Testing a local energy checked on a grid for a sextic single well

(a) A particle on the line has H = −d²/dx² + V with V = x⁶/4 − x³/2 (ħ²/2m = 1). E₀ is its lowest energy. Let C be the least value of Hξ/ξ at x = −1, 0 and 1, where ξ > 0 has −ξ′/ξ = x³ + x/2. Prove or refute the claim E₀ ≥ C.
(b) As in (a), with V = x⁶/2 − x³/2 and −ξ′/ξ = x³ + 2x/3.

Bounds are rounded outwards (lower ones down, upper ones up), and in the proof C is rounded towards E₀. Gaps and percentages come from the rounded numbers as printed.

(a) The local energy is x⁶/4 − x³/2 + (3x² + 1/2) − (x⁶ + x⁴ + x²/4) = −3x⁶/4 − x⁴ − x³/2 + 11x²/4 + 1/2, with the values
  x = −1: −3/4 − 1 + 1/2 + 11/4 + 1/2 = 2
  x = 0: 1/2
  x = 1: −3/4 − 1 − 1/2 + 11/4 + 1/2 = 1
so C = 1/2 = 0.5. But at x = −3 it is −2187/4 − 81 + 27/2 + 99/4 + 1/2 = −589, which is lower, so Barta's inequality with ξ does not give C.

For real W(x), integrating ‖ψ′ + Wψ‖² by parts gives H = A†A + U, with A = d/dx + W and U = V + W′ − W². As A†A ≥ 0, E₀ ≥ inf U, and a number lies under U if the difference can be written with no negative term. With W = kx³ + bx + a, U = (1/4 − k²)x⁶ − 2bkx⁴ − (2ak + 1/2)x³ + (3k − b²)x² − 2abx + b − a², and inf U is largest near a = −0.213, b = 0.668 and k = 0.279. For W = x³/4 + 5x/8 − 3/16,
  W′ = 3x²/4 + 5/8 and W² = x⁶/16 + 5x⁴/16 − 3x³/32 + 25x²/64 − 15x/64 + 9/256
  U = 3x⁶/16 − 5x⁴/16 − 13x³/32 + 23x²/64 + 15x/64 + 151/256
  U − 11/20 = (x + 1/4)²[(x − 5/4)²[(3/16)(x + 1)² + 451/3712] + (27/464)(x − 31/48)²] + (1/2048)(x − 23/8)² + 2697/655360 ≥ 0
so E₀ ≥ 11/20 = 0.55. That exceeds C, so the claim is true here.

Upper bound. The mean energy of any trial state is at least E₀. Take ψ = φ = e^(−2(x − 1/4)²/3), so that ψ′/φ = 1/3 − 4x/3. Averaging over the normalized φ², x is Gaussian with mean 1/4 and variance 3/8, so ⟨x⟩ = 1/4, ⟨x²⟩ = 7/16, ⟨x³⟩ = 19/64 and ⟨x⁶⟩ = 4951/4096. Then
  kinetic = ⟨16x²/9 − 8x/9 + 1/9⟩ = 7/9 − 2/9 + 1/9 = 2/3
  potential = ⟨x⁶/4 − x³/2⟩ = 4951/16384 − 19/128 = 2519/16384
and E₀ ≤ 2/3 + 2519/16384 = 40325/49152 < 0.821.

So 0.550 ≤ E₀ ≤ 0.821, a gap of 27% of the zero-point energy (0.995). Numerically (uncertified) E₀ ≈ 0.7446. On the same scale the lower bound misses it by 20%, and the upper by 7.7%. C = 0.5 lies below the numerical E₀ by 25% of that scale.

(b) The local energy is x⁶/2 − x³/2 + (3x² + 2/3) − (x⁶ + 4x⁴/3 + 4x²/9) = −x⁶/2 − 4x⁴/3 − x³/2 + 23x²/9 + 2/3, with the values
  x = −1: −1/2 − 4/3 + 1/2 + 23/9 + 2/3 = 17/9
  x = 0: 2/3
  x = 1: −1/2 − 4/3 − 1/2 + 23/9 + 2/3 = 8/9
so C = 2/3 < 0.667. But at x = −3 it is −729/2 − 108 + 27/2 + 23 + 2/3 = −1306/3, which is lower, so Barta's inequality with ξ does not give C.

With W = bx³ + ax, U = (1/2 − b²)x⁶ − 2abx⁴ − x³/2 + (3b − a²)x² + a, and inf U is largest near a = 0.692 and b = 0.419. For W = 7x³/16 + 11x/16,
  W′ = 21x²/16 + 11/16 and W² = 49x⁶/256 + 77x⁴/128 + 121x²/256
  U = 79x⁶/256 − 77x⁴/128 − x³/2 + 215x²/256 + 11/16
  U − 11/16 = 79x⁶/256 − 77x⁴/128 − x³/2 + 215x²/256 = (79/256)x²(x² − 4/3)² + (85/384)x²(x − 96/85)² + 1739x²/195840 ≥ 0
so E₀ ≥ 11/16 > 0.687. That exceeds C, so the claim is true here.

Upper bound. Take ψ = φ = e^(−3x²/4), so that ψ′/φ = −3x/2. Averaging over the normalized φ², x is Gaussian with mean 0 and variance 1/3, so ⟨x²⟩ = 1/3, ⟨x³⟩ = 0 and ⟨x⁶⟩ = 5/9. Then
  kinetic = ⟨9x²/4⟩ = 3/4
  potential = ⟨x⁶/2 − x³/2⟩ = 5/18
and E₀ ≤ 3/4 + 5/18 = 37/36 < 1.028.

So 0.687 ≤ E₀ ≤ 1.028, a gap of 32% of the zero-point energy (1.06). Numerically (uncertified) E₀ ≈ 0.9309. On the same scale the lower bound misses it by 23%, and the upper by 9.2%. C ≈ 0.6667 lies below the numerical E₀ by 25% of that scale.